Free energy of a spin-3/2 Heisenberg cluster of six sites

Quantum spins a, b, c, d, e, f of size 3/2 have H = ΣJ S·S′ = a·b + a·d + a·e + a·f − 2 (b·c + b·f + c·d + c·f + d·e). With ħ and Boltzmann's constant 1, bound F = −T ln Z at T = 4.

Bounds are rounded outwards (lower ones down, upper ones up), and the gaps between them come from the printed numbers.

There are 4⁶ = 4096 states. With X = S(S + 1) = 15/4, the means mₙ of Hⁿ over them are m₁ = 0, m₂ = ΣJ²XX′/3 = (4×(15/4)² + 5×4×(15/4)²)/3 = 225/2 and, with three triangles, abf, ade and bcf, m₃ = (2/3)ΣΠ(JX) − ΣJ³XX′/6 = (2/3)(−2×3375/32 − 3375/8) − (−2025/4)/6 = −675/2. Exact integer traces give the next ones as 1131015/32, −10187925/32, 281670735/16, −72176482665/256.

Adding angular momenta, a·(b + d + e + f) ≥ −21/2, −2 c·(b + f) ≥ −9, −2 b·f ≥ −9/2 and −2 d·(c + e) ≥ −9, so H ≥ −33. Likewise a·(b + d + e + f) ≤ 9, −2 (b·c + b·f + c·f) ≤ 21/2 and −2 d·(c + e) ≤ 12, so H ≤ 63/2.

Z/4096 is the mean over the spectrum of φ(x) = exp(−(1/4)x), whose derivatives alternate in sign. A Gauss, Radau or Lobatto rule replaces the spectrum by a few weighted nodes with the same first K moments. It fixes none, one or both of those two ends as nodes, and the others are the roots of an orthogonal polynomial. By Hermite's remainder it overestimates Z if it has a node at −33, and otherwise underestimates it.
K = 2: Radau gives (25/267) φ(−33) + (242/267) φ(75/22) ≈ 358.39 + 0.39, so F ≥ −56.802.
   Radau gives (441/491) φ(−25/7) + (50/491) φ(63/2) ≈ 2.193 + 4×10⁻⁵, so F ≤ −36.412.
K = 3: Lobatto gives 0.055243 φ(−33) + 0.8920 φ(75/412) + 0.05272 φ(63/2) ≈ 211.45 + 0.85 + 2×10⁻⁵, so F ≥ −54.704.
   Gauss, from the roots of 2x² + 6x − 225, gives 0.4300 φ((−3 − 3√51)/2) + 0.5700 φ((−3 + 3√51)/2) ≈ 9.107 + 0.057, so F ≤ −42.132.
K = 4: Radau, from the roots of 10800x² − 45854x − 948225, gives 0.021643 φ(−33) + 0.5601 φ(−7.485) + 0.4183 φ(11.73) ≈ 82.84 + 3.64 + 0.02, so F ≥ −51.112.
   Radau, from the roots of 51960x² + 479567x − 4689475, gives 0.304096 φ(−15.1764) + 0.6773 φ(5.947) + 0.01865 φ(63/2) ≈ 13.513 + 0.153 + 7×10⁻⁶, so F ≤ −43.730.
K = 5: Lobatto, from the roots of x² + 1.224x − 88.79, gives 0.01529 φ(−33) + 0.44525 φ(−10.055) + 0.5299 φ(8.831) + 0.009586 φ(63/2) ≈ 58.52 + 5.50 + 0.06 + 4×10⁻⁶, so F ≥ −49.912.
   Gauss, from the roots of x³ + 8.0446357x² − 290.03693x − 567.52152, gives 0.12806400 φ(−20.720416) + 0.61072 φ(−1.8815) + 0.2612 φ(14.56) ≈ 22.7571 + 0.9775 + 0.0069, so F ≤ −45.939.
K = 6: Radau, from the roots of x³ − 3.057x² − 242.9x + 407.2, gives 0.0088912 φ(−33) + 0.23865 φ(−14.977) + 0.57452 φ(1.661) + 0.17794 φ(16.37) ≈ 34.03 + 10.09 + 0.38 + 0.003, so F ≥ −48.454.
   Radau, from the roots of x³ + 15.6290x² − 220.037x − 1252.02, gives 0.086291 φ(−22.859) + 0.5428 φ(−4.622) + 0.3665 φ(11.85) + 0.004374 φ(63/2) ≈ 26.17 + 1.72 + 0.02 + 2×10⁻⁶, so F ≤ −46.587.

Twenty traces took 16 s. Gaps are relative to −T ln 4096 − F, which is 14.4 at the last row's midpoint, and some odd K are skipped.
K | F ≥ | F ≤ | gap
6 | −48.454 | −46.587 | 13%
7 | −48.078 | −47.279 | 5.5%
8 | −47.756 | −47.449 | 2.1%
9 | −47.693 | −47.588 | 0.73%
10 | −47.649 | −47.614 | 0.24%
12 | −47.6374 | −47.6348 | 0.018%
14 | −47.63659 | −47.63643 | 0.0011%
16 | −47.6365361 | −47.6365298 | 4.4×10⁻⁵%
For the lower bound at K = 6, the bond-by-bond floor −75/2 gives −49.414, and the floor −32.81 from a certified diagonalization gives −48.418.

The susceptibility has χT = tr M²e^(−H/T)/Z, with M = ΣSᶻ. The same rules bound that trace, on the spectrum weighted by M², and it is divided by the opposite bound on Z. The mean of M² over all states is ΣX/3 = 15/2, that of M²H is (2/9)ΣJXX′ = −75/4, and higher powers of H give 3725/4, −134895/16, 21209275/64, −690427855/128. With K = 12:
T | F ≥ | F ≤ | χT ≥ | χT ≤
16 | −136.785 | −136.784 | 8.813 | 8.814
8 | −74.110 | −74.109 | 10.214 | 10.215
4 | −47.638 | −47.634 | 12.17 | 12.19
2 | −38.61 | −38.46 | 12.60 | 14.26
1 | −35.60 | −34.91 | 7.79 | 26.39